Delsarte–Yudin and Cohn–Woo three-point bounds for 28 particles on the sphere S⁶ with the softened repulsion 1/(r² + 1.5)

N = 28 classical particles lie on the unit sphere in ℝ⁷, and r is the chord between two. The energy E sums 1/(r² + 1.5) over all 378 pairs, and E₀ is its minimum.

Bounds are rounded outwards (lower ones down, upper ones up). The percentages that pairs and triples leave or close come from the printed bounds.

With t = x·y = 1 − r²/2, a pair has f(t) = 1/(3.5 − 2t). The zonal polynomials of S⁶ are P₁ = t, P₂ = (7t² − 1)/6, P₃ = (3t³ − t)/2, P₄ = (33t⁴ − 18t² + 1)/16, … By the addition theorem, each structure factor S_k = 1 + (1/14) Σ_pairs P_k(t) is a sum of squares. For h = Σ c_k P_k,
E = 392 c₀ − 14 h(1) + Σ_pairs (f − h) + 14 Σ_(k≥1) c_k S_k,
so E₀ ≥ 392 c₀ − 14 h(1) if h ≤ f and c₁, c₂, … ≥ 0.

Where should h touch f? The uniform moments are ⟨t^j⟩ = 0, 1/7, 0, 1/21, … If S₁ to S_m vanished, a particle's 27 partners would have Σ t^j = 28⟨t^j⟩ − 1 = −1, 3, −1, 1/3, … up to j = m. Rule m, the Gauss or Radau quadrature for these sums, puts w partners at each root t of a polynomial. As f's derivatives are nonnegative, its Hermite interpolant there is an h ≤ f. Each has c_k ≥ 0, and proves E₀ ≥ 14 Σ w f. The last column is the rule's own 1 + Σ w P_(m+1)(t), which no real configuration can make negative. All entries are calculated from the unrounded t and w.
m | polynomial | t (w) | f(t) | lower bound | S_(m+1)
1 | 27t + 1 | −1/27 (27) | 0.2798 | 105.76 | −3.5
2 | (t + 1)(13t − 1) | −1 (2.86), 1/13 (24.14) | 0.1818, 0.2989 | 108.284 | −2.8
3 | 10t² + 3t − 1 | −1/2 (9.14), 1/5 (17.86) | 0.2222, 0.3226 | 109.0896 | 0.55
At m = 4 the rule needs w = −1.0 at t = −1. Rule 3 has S₅ = 2.1, S₆ = 1.2, S₇ = 0.27, S₈ = 0.98, S₉ = 1.3, and nothing negative up to k = 16, so by duality those degrees add nothing.

For an explicit h of degree 3, round the nodes to −0.5, −0.5, 0.2, 0.2 (doubled where h is tangent). Calculated unrounded and shown to 6 decimals, f's divided differences are
order 0: 0.222222, 0.222222, 0.322581, 0.322581
order 1: 0.098765, 0.143369, 0.208117
order 2: 0.06372, 0.092496
order 3: 0.041109
h = 0.222222 + 0.098765(t + 0.5) + 0.06372(t + 0.5)² + 0.041109(t + 0.5)²(t − 0.2)
= 0.285479 + 0.164541t + 0.096607t² + 0.041109t³
= 0.29928 + 0.178244 P₁ + 0.082806 P₂ + 0.027406 P₃.
Here f − h = (t + 0.5)²(t − 0.2)² f⁽⁴⁾(ξ)/24 ≥ 0, h(1) = 0.58774 and E₀ ≥ 109.089.

Could real particles follow rule 3? Call its shells A, B. The polynomials ℓ_a = Σ ℓ_ak P_k that are 1 on shell a and 0 on the others are 0.2857 − 1.4286 P₁, 0.7143 + 1.4286 P₁. Sums of their products would be uniform averages, so a pair in shell c, at t, would carry 28 Σ ℓ_ak ℓ_bk P_k(t)/n_k − ℓ_a(1)δ_bc − ℓ_b(1)δ_ac triangles with the other sides a and b, where n_k = 1, 7 counts harmonics. The table uses the unrounded t and ℓ.
ab on c | Gram determinant | count
AA on A | 0 | 0.49
AB on A | 0.56 | 7.653
BB on A | 0.63 | 10.204
AA on B | 0.56 | 3.918
AB on B | 0.63 | 5.224
BB on B | 0.896 | 11.633
The counts aren't all integers. About one particle, each of its B partners would see others at azimuthal cosines −0.563 (×5.224), 0.167 (×11.633), so (from the unrounded values) their structure factors on S⁵ would start 0, 0, 0.2, 0.95, 2.07, 0.86.

For three distinct particles x, y, z let u = x·y, v = x·z, p = y·z − uv and q = (1 − u²)(1 − v²). The zonal polynomials of the azimuths about x become Q₀ = 1, Q₁ = p, Q₂ = (6p² − q)/5, Q₃ = (8p³ − 3pq)/5, Q₄ = (80p⁴ − 48p²q + 3q²)/35, Q₅ = (24p⁵ − 20p³q + 3pq²)/7, … Averaged over triples, M_k[i, j] = 26⟨u^i v^j Q_k⟩ + ⟨u^(i+j) (1 − u²)^k⟩ is positive semidefinite, by the same addition theorem, and the Gram determinant requires q ≥ p². A semidefinite program adds this up to total degree D, and interval arithmetic verifies its bound.
D | moments | nearest shells t (w) with w > 0.06, uncertified | lower bound | seconds
6 | 22 | −0.5 (9.1), 0.2 (17.9) | no gain | 0.1
8 | 40 | −0.5 (9.1), 0.2 (17.9) | no gain | 0.2
10 | 66 | −0.5 (9.1), 0.2 (17.9) | no gain | 0.3
12 | 101 | −0.5 (9.1), 0.2 (17.9) | no gain | 0.7

The best of 1000 numerical descents has, numerically, 3 kinds of site (16 + 8 + 4), with t from −0.696 to 0.314. Its verified energy gives 109.0896 ≤ E₀ ≤ 109.1332. Random positions average 113.686, so the correlation energy (the amount that the upper bound saves) is 4.553. Pairs alone leave 0.96% of the correlation energy. Triples close 0% of that at D = 6, 0% at D = 8, 0% at D = 10 and 0% at D = 12, leaving 0.96%.